Sums of squares for a spin-½ chain with XXZ, ZXX and YY terms

Each site n ∈ ℤ has a spin ½, with Pauli matrices Xₙ, Yₙ, Zₙ, and

H = Σₙ [XₙXₙ₊₁Zₙ₊₂ + ZₙXₙ₊₁Xₙ₊₂ + 0.5 YₙYₙ₊₁].

Bound the ground-state energy per site, e, by writing H as a constant plus squares.

Bounds are rounded outwards (lower ones down, upper ones up). Gaps come from the printed numbers, unless stated otherwise.

Term by term, e ≥ −2.5. Anticommuting terms do better, with a term shared among its translates where that helps: ((1/3)X₁X₂Z₃ + (1/3)X₂X₃Z₄ + (1/3)X₃X₄Z₅)² = 1/3 and ((1/3)Z₁X₂X₃ + (1/3)Z₂X₃X₄ + (1/3)Z₃X₄X₅)² = 1/3, which leaves 0.5Y₁Y₂, so e ≥ −0.5 − √(1/3) − √(1/3) ≥ −1.655.

A square A†A has a nonnegative mean, and a Pauli string's lies in [−1, 1]. Write ≃ for equality once summed over translates.
A = 10 + 3Y₁Y₂ − 4Y₂Y₃ + 3Y₃Y₄ + 3X₁X₂Z₃ + 4Z₁X₂X₃ + 4X₂X₃Z₄ + 3Z₂X₃X₄ has A†A = 184 + 60Y₁Y₂ − 80Y₂Y₃ + 60Y₃Y₄ + 32Z₁Z₄ + 60X₁X₂Z₃ + 80Z₁X₂X₃ + 14Z₁Z₂Z₃ + 80X₂X₃Z₄ + 60Z₂X₃X₄ + 14Z₂Z₃Z₄ + 18X₁Y₂Y₃X₄ + 18Y₁Y₂Y₃Y₄ ≃ 184 + 40Y₁Y₂ + 32Z₁Z₄ + 140X₁X₂Z₃ + 140Z₁X₂X₃ + 28Z₁Z₂Z₃ + 18X₁Y₂Y₃X₄ + 18Y₁Y₂Y₃Y₄.
B = 12Z₁ − 12Z₄ − 8iX₁Y₂ + 8iY₃X₄ + 9iY₁X₂Z₃ − 9iZ₂X₃Y₄ has B†B = 578 + 192Y₁Y₂ + 192Y₃Y₄ − 288Z₁Z₄ + 216X₁X₂Z₃ − 144Z₁Z₂Z₃ + 216Z₂X₃X₄ − 144Z₂Z₃Z₄ − 128X₁Y₂Y₃X₄ − 162Y₁Y₂Y₃Y₄ ≃ 578 + 384Y₁Y₂ − 288Z₁Z₄ + 216X₁X₂Z₃ + 216Z₁X₂X₃ − 288Z₁Z₂Z₃ − 128X₁Y₂Y₃X₄ − 162Y₁Y₂Y₃Y₄.
The summand of H is then ≃ 0.00612 A†A + 0.00066 B†B − 1.50756 + 0.00176 Y₁Y₂ − 0.00576 Z₁Z₄ + 0.00064 X₁X₂Z₃ + 0.00064 Z₁X₂X₃ + 0.01872 Z₁Z₂Z₃ − 0.02568 X₁Y₂Y₃X₄ − 0.00324 Y₁Y₂Y₃Y₄, so e ≥ −1.564, after subtracting the sizes of the leftover strings.

A better choice:
C = 6 + 2Y₃Y₄ + 2X₁X₂Z₃ + 2Z₁X₂X₃ + X₂X₃Z₄ + Z₂X₃X₄ + X₃X₄Z₅ + Z₃X₄X₅ has C†C = 52 + 24Y₃Y₄ + 8Y₁Y₃ + 2Y₂Y₄ + 2Y₃Y₅ + 4Z₁Z₄ + 2Z₂Z₅ + 24X₁X₂Z₃ + 24Z₁X₂X₃ + 12X₂X₃Z₄ + 4X₂Z₃X₄ + 12Z₂X₃X₄ − 4Z₂Z₃Z₄ + 12X₃X₄Z₅ + 4X₃Z₄X₅ + 12Z₃X₄X₅ − 4Z₃Z₄Z₅ + 4X₁Y₂Y₃X₄ + 2X₂Y₃Y₄X₅ + 4X₁X₂X₄X₅ + 4Z₁X₂X₄Z₅ ≃ 52 + 24Y₁Y₂ + 12Y₁Y₃ + 6Z₁Z₄ + 48X₁X₂Z₃ + 8X₁Z₂X₃ + 48Z₁X₂X₃ − 8Z₁Z₂Z₃ + 6X₁Y₂Y₃X₄ + 4X₁X₂X₄X₅ + 4Z₁X₂X₄Z₅.
D = 5 + 3Y₁Y₂ − 3Y₂Y₃ − Y₁Y₃ + X₁X₂Z₃ + Z₁X₂X₃ + 3X₂X₃Z₄ + 3Z₂X₃X₄ has D†D = 64 + 36Y₁Y₂ − 36Y₂Y₃ − 26Y₁Y₃ + 18Y₂Y₄ + 6Z₁Z₄ + 8X₁X₂Z₃ + 8Z₁X₂X₃ + 30X₂X₃Z₄ − 18X₂Z₃X₄ + 30Z₂X₃X₄ + 18Z₂Z₃Z₄ + 6X₁Y₂Y₃X₄ ≃ 64 − 8Y₁Y₃ + 6Z₁Z₄ + 38X₁X₂Z₃ − 18X₁Z₂X₃ + 38Z₁X₂X₃ + 18Z₁Z₂Z₃ + 6X₁Y₂Y₃X₄.
E = 5 + 6Y₂Y₃ + 3Y₁Y₃ − X₂X₃Z₄ − Z₂X₃X₄ + 2X₃X₄Z₅ + 2Z₃X₄X₅ has E†E = 80 + 36Y₁Y₂ + 60Y₂Y₃ + 30Y₁Y₃ + 2Y₂Y₄ + 8Y₃Y₅ − 4Z₂Z₅ − 10X₂X₃Z₄ − 12X₂Z₃X₄ − 10Z₂X₃X₄ + 12Z₂Z₃Z₄ + 20X₃X₄Z₅ + 20Z₃X₄X₅ − 4X₂Y₃Y₄X₅ ≃ 80 + 96Y₁Y₂ + 40Y₁Y₃ − 4Z₁Z₄ + 10X₁X₂Z₃ − 12X₁Z₂X₃ + 10Z₁X₂X₃ + 12Z₁Z₂Z₃ − 4X₁Y₂Y₃X₄.
F = X₁X₂Z₃ − Z₁X₂X₃ + X₂X₃Z₄ − Z₂X₃X₄ + X₃X₄Z₅ − Z₃X₄X₅ has F†F = 6 − 2Y₁Y₃ − 2Y₂Y₄ − 2Y₃Y₅ − 2Z₁Z₄ − 2Z₂Z₅ − 2X₁Y₂Y₃X₄ − 2X₂Y₃Y₄X₅ − 2X₁X₂X₄X₅ − 2Z₁X₂X₄Z₅ ≃ 6 − 6Y₁Y₃ − 4Z₁Z₄ − 4X₁Y₂Y₃X₄ − 2X₁X₂X₄X₅ − 2Z₁X₂X₄Z₅.
The summand of H is then ≃ 0.0157 C†C + 0.0061 D†D + 0.0013 E†E + 0.031 F†F − 1.4968 − 0.0016 Y₁Y₂ − 0.0056 Y₁Y₃ − 0.0016 Z₁Z₄ + 0.0016 X₁X₂Z₃ − 0.0002 X₁Z₂X₃ + 0.0016 Z₁X₂X₃ + 0.0002 Z₁Z₂Z₃ − 0.0016 X₁Y₂Y₃X₄ − 0.0008 X₁X₂X₄X₅ − 0.0008 Z₁X₂X₄Z₅, so e ≥ −1.5124, after subtracting the sizes of the leftover strings.

Matrix-product states of bond dimension χ give e ≤ −1.151 (χ = 2), −1.254 (χ = 4), −1.288 (χ = 8), −1.296 (χ = 16) and −1.298 (χ = 32). From its unrounded means, the best has ⟨C†C⟩ = 5.6, ⟨D†D⟩ = 9.3, ⟨E†E⟩ = 9.6 and ⟨F†F⟩ = 1.46. With their weights these contribute 0.088 + 0.057 + 0.012 + 0.045 = 0.202 to its excess of about 0.214 over −1.5124, and the leftover strings the rest. The best product state found has −0.770, which puts the correlation energy at about 0.528. Gaps to −1.298 below are fractions of that.

A semidefinite program finds the best squares built from all strings, of limited length, in a window of sites, with leftover terms of H bounded by their size:

most factors | most sites spanned | window | strings | e ≥ | gap | time
1 | 1 | 4 | 13 | −2.5 | 228% | 0.01 s
1 | 1 | 12 | 37 | −2.5 | 228% | 0.01 s
2 | 2 | 4 | 40 | −1.768 | 89% | 0.01 s
2 | 2 | 10 | 112 | −1.645 | 66% | 0.03 s
2 | 3 | 6 | 100 | −1.523 | 43% | 0.02 s
3 | 3 | 4 | 112 | −1.50001 | 38% | 0.02 s
3 | 3 | 6 | 208 | −1.50001 | 38% | 0.05 s
2 | 3 | 10 | 184 | −1.475 | 34% | 0.05 s
3 | 3 | 8 | 304 | −1.404 | 20% | 0.2 s
3 | 3 | 12 | 496 | −1.376 | 15% | 1 s
3 | 4 | 6 | 397 | −1.50001 | 38% | 0.2 s
4 | 4 | 6 | 640 | −1.50001 | 38% | 1 s
4 | 4 | 8 | 1024 | −1.380 | 16% | 11 s

So −1.376 ≤ e ≤ −1.298. The lower bound comes from the row (3, 3, 12), by a separate certificate that is not printed. The row (3, 3, 8) falls from −1.404 to −1.408 when the squares may not use Xₙ anywhere, −1.408 without Zₙ, −1.408 without Yₙ, −1.407 without ZₙZₙ₊₁, −1.407 without XₙXₙ₊₁, −1.407 without XₙZₙ₊₁ and −1.407 without ZₙXₙ₊₁. Dropping XₙYₙ₊₁ alone widens its unrounded gap by under 2%. Other strings, which it uses no more than these, were not tested.

uncertified mean | best row's optimum | trial state
XₙXₙ₊₁Zₙ₊₂ | −0.529 | −0.488
ZₙXₙ₊₁Xₙ₊₂ | −0.529 | −0.488
YₙYₙ₊₁ | −0.636 | −0.644
YₙYₙ₊₂ | 0.358 | 0.355
ZₙZₙ₊₃ | 0.257 | 0.203
XₙZₙ₊₁Xₙ₊₂ | 0.511 | 0.478
ZₙZₙ₊₁Zₙ₊₂ | −0.492 | −0.479
XₙYₙ₊₁Yₙ₊₂Xₙ₊₃ | 0.248 | 0.203
XₙXₙ₊₁Xₙ₊₃Xₙ₊₄ | 0.240 | 0.198